The 4fσ level of NeN¹⁶⁺ at R = 2.5 bohr

An electron in ℝ³ has H = −½Δ − 10/r_A − 7/r_B in atomic units, with A and B fixed 2.5 apart. In ξ = (r_A+r_B)/2.5 and η = (r_B−r_A)/2.5, 4fσ has axial angular momentum m = 0, no node in ξ and 3 nodes in η. We enclose the 4fσ eigenvalue E.

Bounds are rounded outwards (lower ones down, upper ones up). Gaps and percentages come from the printed numbers, unless stated otherwise.

At R = 0 the level is the 4f state of charge 17, at −289/32. 1sσ, 2pσ, 3dσ and 4fσ never cross, so at large R they end at −50 (n = 1 on A), −49/2 (n = 1 on B), −25/2 (n = 2 on A) and −49/8 (n = 2 on B), 4fσ with parabolic numbers n₁ = 0, n₂ = 1. The multipole series −49/8 − 10/R − 30/(7R²) − 60/(49R³) estimates −10.89, without proof.

With E = −(8/25)p², 2r_Ar_B(H−E) splits into
X = −∂(ξ²−1)∂ + p²(ξ²−1) − 42.5ξ on ξ > 1 and Y = −∂(1−η²)∂ + p²(1−η²) − 7.5η on |η| < 1.
Let α be X's lowest eigenvalue, and β Y's fourth. Both grow with p, and they cancel at the p of 4fσ. So any p and λ with α ≥ λ ≥ −β prove E ≥ −(8/25)p², and the reverse inequalities prove the reverse.

For a lower bound take p = 5.93 and λ = −33.7, and put ν = 42.5/2p = 2125/593 and x = 11.86(ξ−1). Expand in Laguerre functions, f = e^(−x/2) Σ cₖLₖ(x). X is the diagonal 23.72(k+1/2) − ν(ν−1) − 42.5, plus D†D with D = x d/dx + x/2 − 1532/593. D†D is a sum of squares that link neighbouring k. Dropping the squares that reach k ≥ 2 can only lower X + 33.7. It leaves a diagonal tail ≥ 41.2 and this form, exact in the proof and rounded here:
−6.198c₀² + 17.52c₁² + (2.583c₀ + c₁)².
Gaussian elimination, here and below on the exact form, gives the pivots 0.477 (c₀), 4.52 (c₁). Each negative one counts an eigenvalue under λ, and with no negative pivot, α ≥ −33.7.

On series Σ (2l+1)uₗPₗ(η) of Legendre polynomials, Y − 33.7 has the form Σ [(2l+1)(l²+l−41.2)uₗ² + 7.5(l+1)(uₗ−uₗ₊₁)² + 35.1649(l+1)(l+2)(uₗ−uₗ₊₂)²/(2l+3)]. Dropping the squares that reach l ≥ 9 leaves a tail ≥ 48.8 and this symmetric 9×9 band matrix:
l | diagonal | to l+1 | to l+2 | pivot
0 | −10.26 | −7.5 | −23.44 | −10.3
1 | −52.90 | −15 | −42.20 | −47.4
2 | −54.77 | −22.5 | −60.28 | −1.09
3 | −31.56 | −30 | −78.14 | 550
4 | 32.89 | −37.5 | −95.90 | 214
5 | 151.1 | −45 | −113.6 | 36.0
6 | 335.1 | −52.5 | −131.3 | 279
7 | 448.1 | −60 | – | 88.7
8 | 714.9 | – | – | 622
With 3 negative pivots, β ≥ 33.7 and E ≥ −(8/25)(5.93)² ≥ −11.26.

For an upper bound keep every square, but set the coefficients with k ≥ 2 or l ≥ 9 to zero, which can only raise α and β. At p = 5.88, λ = −33.5 and ν = 2125/588, X + 33.5 gives
−6.687c₀² + 16.83c₁² + (2.614c₀ + c₁)² + (1.614c₁)²,
which is about −2.1 at (c₀, c₁) = (5, −1), so α < −33.5. Y − 33.5 gives Σ [(2l+1)(l²+l−41)uₗ² + 7.5(l+1)(uₗ−uₗ₊₁)² + 34.5744(l+1)(l+2)(uₗ−uₗ₊₂)²/(2l+3)]:
l | diagonal | to l+1 | to l+2 | pivot
0 | −10.45 | −7.5 | −23.05 | −10.5
1 | −53.01 | −15 | −41.49 | −47.6
2 | −55.18 | −22.5 | −59.27 | −4.29
3 | −32.18 | −30 | −76.83 | 136
4 | 32.06 | −37.5 | −94.29 | 194
5 | 150.0 | −45 | −111.7 | 18.3
6 | 333.9 | −52.5 | −129.1 | 269
7 | 595.6 | −60 | – | −101
8 | 947.4 | – | – | 895
With 4 negative pivots, β < 33.5 and E < −11.06.

Keeping N Laguerre and L Legendre terms, and tuning p, gives these bounds on E. The spreads are the distances between the two bounds on α, and on β, at the true p.
N | L | α spread | β spread | lower | upper | gap/(−E) | time
0 | 0 | – | – | −117 | none | – | 8 ms
2 | 5 | 0.05 | 13 | −18.1 | −10.4 | 69% | 10 ms
2 | 7 | 0.05 | 1 | −11.66 | −11.07 | 5.3% | 10 ms
2 | 9 | 0.05 | 0.07 | −11.185 | −11.143 | 0.38% | 10 ms
3 | 11 | 3×10⁻⁵ | 0.0009 | −11.14676 | −11.14642 | 0.0031% | 10 ms
3 | 13 | 3×10⁻⁵ | 5×10⁻⁶ | −11.146459 | −11.146445 | 0.00013% | 9 ms
4 | 15 | 8×10⁻⁹ | 1×10⁻⁸ | −11.1464471472 | −11.1464471388 | 7.5×10⁻⁸% | 10 ms
The first row, with no squares, solves 2p + 21.25/p − 451.5625/p² = 38. With long cuts but one whole group of squares omitted, the bound is −73.2 without p²(1−η²) (557% too low), −16.7 without 7.5(1−η) (50% too low) and −13.2 without D†D (18% too low). The estimate −10.89 was 2.3% too high.

Uncertified, the eigenfunctions of X and Y for 4fσ have ⟨ξ⟩ = 1.109, ⟨ξ²⟩ = 1.241, ⟨η⟩ = −0.461 and ⟨η²⟩ = 0.384. So ⟨1/r_A⟩ = (4/5)(1.109 − 0.461)/(1.241 − 0.384) = 0.605, ⟨1/r_B⟩ = (4/5)(1.109 + 0.461)/(1.241 − 0.384) = 1.47. Their unrounded values give ⟨−½Δ⟩ = 5.15 and, by the virial theorem, dE/dR = 2.4.

Going through the united atom's n = 4 shell, cuts that reach a gap of 0.01% before rounding give:
level | ξ, η nodes | p | N | L | E
4sσ | 3, 0 | 3.9 | 6 | 8 | [−4.7956, −4.7955]
4pσ | 2, 1 | 4.1 | 5 | 8 | [−5.4810, −5.4807]
4pπ | 2, 0 | 4.0 | 5 | 8 | [−5.0124, −5.0122]
4dσ | 1, 2 | 5.1 | 4 | 10 | [−8.3021, −8.3016]
4dπ | 1, 1 | 4.4 | 4 | 8 | [−6.0557, −6.0554]
4dδ | 1, 0 | 4.1 | 4 | 7 | [−5.3076, −5.3072]
4fσ | 0, 3 | 5.9 | 3 | 10 | [−11.147, −11.146]
4fπ | 0, 2 | 5.3 | 3 | 10 | [−8.8680, −8.8677]
4fδ | 0, 1 | 4.6 | 3 | 8 | [−6.6966, −6.6963]
4fφ | 0, 0 | 4.2 | 3 | 7 | [−5.6925, −5.6923]
This proves 4fσ < 4fπ < 4dσ < 4fδ < 4dπ < 4fφ < 4pσ < 4dδ < 4pπ < 4sσ.